Ising model on the Kekulé-distorted honeycomb lattice, with J₁, J₂, J₄ and h

The infinite Kekulé-distorted honeycomb lattice has sites (0,−2), (2,−2), (−2,0), (2,0), (−2,2), (0,2), repeated with periods (7,0) and (0,7), with metric R² = x² + xy + y². Each site has a spin σ = ±1, and H = Σ J σᵢσⱼ − Σ h σᵢ, counting each pair once, with couplings labelled by symmetry class.

class | R² | example | pairs per site
1 | 4 | (2,0) to (0,2) | 1
2 | 9 | (2,0) to (5,0) | 1/2
4 | 16 | (−2,0) to (2,0) | 1/2

Bound the ground-state energy per site, E₀, for (J₁, J₂, J₄, h) = (4, 1, −1, 7), (−3, 2, 1, 1), (6, 4, −6, 3) and (2, −1, −1, 3).

With spatial averages M = ⟨σ⟩ and C = ⟨σᵢσⱼ⟩, the energy per site is E = J₁C₁ + (1/2)J₂C₂ + (1/2)J₄C₄ − hM. An inequality that holds in every state of a small cluster can be averaged over all the cluster's symmetry images. That makes it a linear constraint on these moments in any configuration, periodic or not. Below, a, b, c, … are the values on a cluster's sites, in order, and brackets give the classes of their pairs. Each step adds a constraint that the last optimum violates, and minimizes E again. The steps were picked from a wider search, with the final certificate known.

For (4, 1, −1, 7), E = −7M + 4C₁ + (1/2)C₂ − (1/2)C₄. Term by term, E ≥ −12 at the moments (M, C₁, C₂, C₄) = (1, −1, −1, 1).
On the pair a (2,0), b (0,2) [in class 1], L₁ = ⟨(1−a)(1−b)⟩ = 1 − 2M + C₁ ≥ 0. It was −2 at the last optimum; now linear programming gives E ≥ −5 at (0, −1, −1, 1).
On the 4-site cluster a (−2,0), b (2,0), c (0,2), d (−2,2) [bc, cd, da in class 1; ab in 4], one of a = b, b ≠ c, c ≠ d, d ≠ a must fail. Their failure rates obey (1 − C₄)/2 + 3(1 + C₁)/2 ≥ 1, or L₂ = 2 + 3C₁ − C₄ ≥ 0. It was −2; now E ≥ −14/3 at (1/3, −1/3, −1, 1).
On (2,0), (5,0) [in class 2], L₃ = ⟨(1−a)(1−b)⟩ = 1 − 2M + C₂ ≥ 0. It was −2/3; now E ≥ −13/3 at (1/3, −1/3, −1/3, 1).
The certificate is E + 13/3 = 3L₁ + (1/3)L₂ + (1/2)L₃ + (1/6)(1 − C₄), in which no term is negative. From above, a search of periodic cells suggests σ = −1 only where 2x − y ≡ 1, 2, 12, 13 mod 14 (12-site cell). Per cell 8 of 12, 4 of 6 and 0 of 6 pairs are antiparallel, which matches the optimum, so E₀ = −13/3.
Relative to the ordering energy (a uniformly random configuration’s energy minus this one’s), 13/3, the gap went 177%, 15%, 7.7%, 0, and dropping one constraint reopens it to 131% (L₁), 15% (L₂) or 7.7% (L₃). For general couplings the multipliers are (h − J₂)/2 on L₁, (2J₁ + J₂ − h)/6 on L₂, J₂/2 on L₃ and (h − 2J₁ − J₂ − 3J₄)/6 on (1 − C₄). Varying J₂ alone, the proof holds for 0 ≤ J₂ ≤ 2. Below 0 the structure is beaten by σ = −1 only where x ≡ 0 mod 7 (6-site cell), with moments (1/3, −1/3, 1, 1). Above 2 it is beaten by σ = −1 only where x − y ≡ 2, 3 mod 7 (6-site cell), with moments (0, −1, −1, −1).

For (−3, 2, 1, 1), E = −M − 3C₁ + C₂ + (1/2)C₄. With L₁ to L₃, E ≥ −9/2 at (0, 1, −1, −1).
On a (−2,0), b (−2,2), c (0,2), d (2,0) [ab, bc, cd in 1; da in 4], one of a = b, b = c, c = d, d ≠ a must fail. Their failure rates obey 3(1 − C₁)/2 + (1 + C₄)/2 ≥ 1, or L₄ = 2 − 3C₁ + C₄ ≥ 0. It was −2; now E ≥ −7/2 at (0, 1, −1, 1).
On a (5,2), b (5,0), c (2,0), d (0,2), e (0,5), f (2,5) [ab, cd, ef in 1; bc, de, fa in 2], one of a = b, b ≠ c, c = d, d ≠ e, e = f, f ≠ a must fail. Their failure rates obey 3(1 − C₁)/2 + 3(1 + C₂)/2 ≥ 1, or L₅ = 4 − 3C₁ + 3C₂ ≥ 0. It was −2; now E ≥ −19/6 at (1/3, 1, −1/3, 1).
The certificate is E + 19/6 = (1/2)L₃ + (1/2)L₄ + (1/6)L₅ + (1 − C₁). Take σ = −1 only where x − y ≡ 2, 4, 17, 19 mod 21 (18-site cell). Per cell 0 of 18, 6 of 9 and 0 of 9 pairs are antiparallel, which matches the optimum, so E₀ = −19/6.
Relative to the ordering energy, 19/6, the gap went 42%, 11%, 0, and dropping one constraint reopens it to 21% (L₃), 32% (L₄) or 11% (L₅). The simpler choice of σ = +1 everywhere has moments (1, 1, 1, 1), so the certificate's nonzero term is L₅ = 4, and it lies (1/6)·4 = 2/3 above the lower bound.

For (6, 4, −6, 3), E = −3M + 6C₁ + 2C₂ − 3C₄. With L₁ to L₅, E ≥ −7 at (0, −1/3, −1, 1).
The certificate is E + 7 = 2L₂ + (3/2)L₃ + (1/2)(1 + C₂) + (1 − C₄). Take σ = −1 only at (−2,−5), (7,−5), (0,−2), (2,−2), (−5,0), (5,0), (−2,2), (0,2), (2,5), (7,5), (−2,7), (2,7), with periods (14,0), (0,14) (24-site cell). Per cell 16 of 24, 12 of 12 and 0 of 12 pairs are antiparallel, which matches the optimum, so E₀ = −7.
Relative to the ordering energy, 7, dropping one constraint reopens the gap to 57% (L₂) or 14% (L₃). As C₁ = −1/3 + (1/3)L₂ − (1/3)(1 − C₄), any configuration within ε of E₀ has −1/3 − (1/3)ε ≤ C₁ ≤ −1/3 + (1/6)ε.

For (2, −1, −1, 3), E = −3M + 2C₁ − (1/2)C₂ − (1/2)C₄. With L₁ to L₅, E ≥ −8/3 at (1/3, −1/3, 1, 1).
The certificate is E + 8/3 = (3/2)L₁ + (1/6)L₂ + (1/2)(1 − C₂) + (1/3)(1 − C₄). Take σ = −1 only where x ≡ 0 mod 7 (6-site cell). Per cell 4 of 6, 0 of 3 and 0 of 3 pairs are antiparallel, which matches the optimum, so E₀ = −8/3.
Relative to the ordering energy, 8/3, dropping one constraint reopens the gap to 88% (L₁) or 13% (L₂). For general couplings the multipliers are h/2 on L₁, (2J₁ − h)/6 on L₂, −J₂/2 on (1 − C₂) and (h − 2J₁ − 3J₄)/6 on (1 − C₄). Varying h alone, the proof holds for 1 ≤ h ≤ 4. Above 4 the structure is beaten by σ = +1 everywhere, with moments (1, 1, 1, 1).

The searches whose results were kept took 0.3 s.